A ground-state bootstrap for a spin-½ chain with XIZ, YXY, X and Z terms

Each site n ∈ ℤ has a spin ½, with Pauli matrices Xₙ, Yₙ, Zₙ, and

H = Σₙ [−XₙZₙ₊₂ + YₙXₙ₊₁Yₙ₊₂ − Xₙ + 0.5 Zₙ].

Without a trial state, bound ⟨YₙXₙ₊₁Yₙ₊₂⟩ and the energy per site, e, in every translation-invariant ground state.

Bounds are rounded outwards (lower ones down, upper ones up). Widths and percentages come from the printed bounds.

A ground state is stationary and no local operator A can lower its energy, so ⟨[H, A]⟩ = 0 and ⟨A†[H, A]⟩ ≥ 0. Here

[H, Xₙ] = 2i(0.5Yₙ − Xₙ₋₂Yₙ − Yₙ₋₂Xₙ₋₁Zₙ − ZₙXₙ₊₁Yₙ₊₂),
[H, Yₙ] = 2i(−0.5Xₙ − Zₙ + Xₙ₋₂Xₙ − ZₙZₙ₊₂ + Yₙ₋₁ZₙYₙ₊₁),
[H, Zₙ] = 2i(Yₙ + YₙZₙ₊₂ + Yₙ₋₂Xₙ₋₁Xₙ − Yₙ₋₁YₙYₙ₊₁ + XₙXₙ₊₁Yₙ₊₂).

A semidefinite program over locally translation-invariant density matrices on four spins gives only ⟨YₙXₙ₊₁Yₙ₊₂⟩ ≤ 1. Each line adds one equation, or the real part of one inequality, rescaled and with its strings translated to the origin. It was picked for its gain and brevity, from up to 12 violated ones tried at that step. Its value at the previous optimum and the program's new bound follow.
- A = Z₁: ⟨X₁ + X₁Z₃ − 3Y₁X₂Y₃⟩ ≥ 0 (was −3.00), and now ⟨YₙXₙ₊₁Yₙ₊₂⟩ ≤ 0.466.
- A = 2X₂ + X₁X₂: ⟨3Z₁ + 2X₁Z₂ − 6X₁Z₃ + 4Y₁Y₃ − 4X₁X₂Z₃ + 12Y₁X₂Y₃ + 4X₁Y₂X₃Y₄⟩ ≤ 0 (was 4.67), and now ⟨YₙXₙ₊₁Yₙ₊₂⟩ ≤ 0.395.
- A = Y₁ + 3iZ₁: ⟨20X₁ − 13Z₁ + 22X₁Z₃ + 12Y₁Y₃ − 56Y₁X₂Y₃⟩ ≥ 12 (was 0.56), and now ⟨YₙXₙ₊₁Yₙ₊₂⟩ ≤ 0.311.
- A = Y₂ + 2iZ₂ + iX₁Z₂: ⟨4X₁ − 5Z₁ + 4X₁X₂ + 8X₁Z₃ − 2X₁Z₄ − 16Y₁X₂Y₃ + 4X₁X₂Z₄ − 4X₁Y₂X₃Y₄⟩ ≥ 4 (was 3.13), and now ⟨YₙXₙ₊₁Yₙ₊₂⟩ ≤ 0.295.

Starting afresh from e ≤ 1.812:
- A = Z₁Y₂ + iZ₁Z₂: ⟨8X₁ − 5Z₁ − 4X₁X₂ + 10X₁Z₃ − 4X₁X₂Z₃ − 8Y₁X₂Y₃ + 4Y₁X₂Y₃X₄⟩ ≥ 4 (was −19.12), and now e ≤ 0.362.
- A = Y₁ + 2iZ₁ + 2iZ₁X₂: ⟨10X₁ − 13Z₁ + 16X₁X₂ − 8X₁Z₂ + 28X₁Z₃ − 8Y₁Y₃ + 16X₁X₂Z₃ − 50Y₁X₂Y₃ − 16Y₁X₂Y₃X₄⟩ ≥ 8 (was −49.77), and now e ≤ −0.081.
- A = X₁ − 2iY₁: ⟨16X₁ − 5Z₁ + 18X₁Z₃ − 12Y₁X₂Y₃⟩ ≥ 4 (was 0.07), and now e ≤ −0.157.
No short condition was found that clearly improves ⟨YₙXₙ₊₁Yₙ₊₂⟩ ≥ −1.

The state may be averaged over complex conjugation and over the Pauli strings that commute with H, which settles many equations. With the remaining ones that fit the window (for single strings A within it), and the inequalities of all A on k adjacent spins, the bounds are as follows. Widths are those of e, relative to the estimate |e| ≈ 1.3856 from the trial state below.

spins | k | equations | ⟨YₙXₙ₊₁Yₙ₊₂⟩ | e | width / |e| | time
3 | 1 | 1 | −1 to 0.380 | −2.016 to −0.324 | 122% | 0.04 s
4 | 2 | 5 | −0.999 to 0.190 | −1.648 to −0.454 | 86% | 0.08 s
5 | 3 | 22 | −0.877 to −0.111 | −1.4533 to −0.797 | 47% | 2 s
6 | 3 | 92 | −0.830 to −0.131 | −1.427 to −0.826 | 43% | 29 s

A matrix-product state of bond dimension 32 has ⟨YₙXₙ₊₁Yₙ₊₂⟩ = −0.6840 and proves e ≤ −1.3856. On five spins:

conditions | ⟨YₙXₙ₊₁Yₙ₊₂⟩
equations only | −0.883 to 0.860
equations, k = 1 | −0.883 to 0.197
equations, k = 2 | −0.883 to 0.130
equations, k = 3 | −0.877 to −0.111
e ≤ −1.3856 only | −0.869 to −0.429
equations, k = 3, e ≤ −1.3856 | −0.816 to −0.465

The interval from commutators, of width 0.766, is 1.7 times wider than the one from the trial energy, of width 0.440. On five spins positivity alone gives e ≥ −1.4559, and commutators raise that to −1.4533, closing about 4% of its gap to −1.3856. Without a trial state, the best bounds are −0.830 ≤ ⟨YₙXₙ₊₁Yₙ₊₂⟩ ≤ −0.131 and −1.427 ≤ e ≤ −0.826. They come from the first table's row for six spins. The programs' certificates are not printed.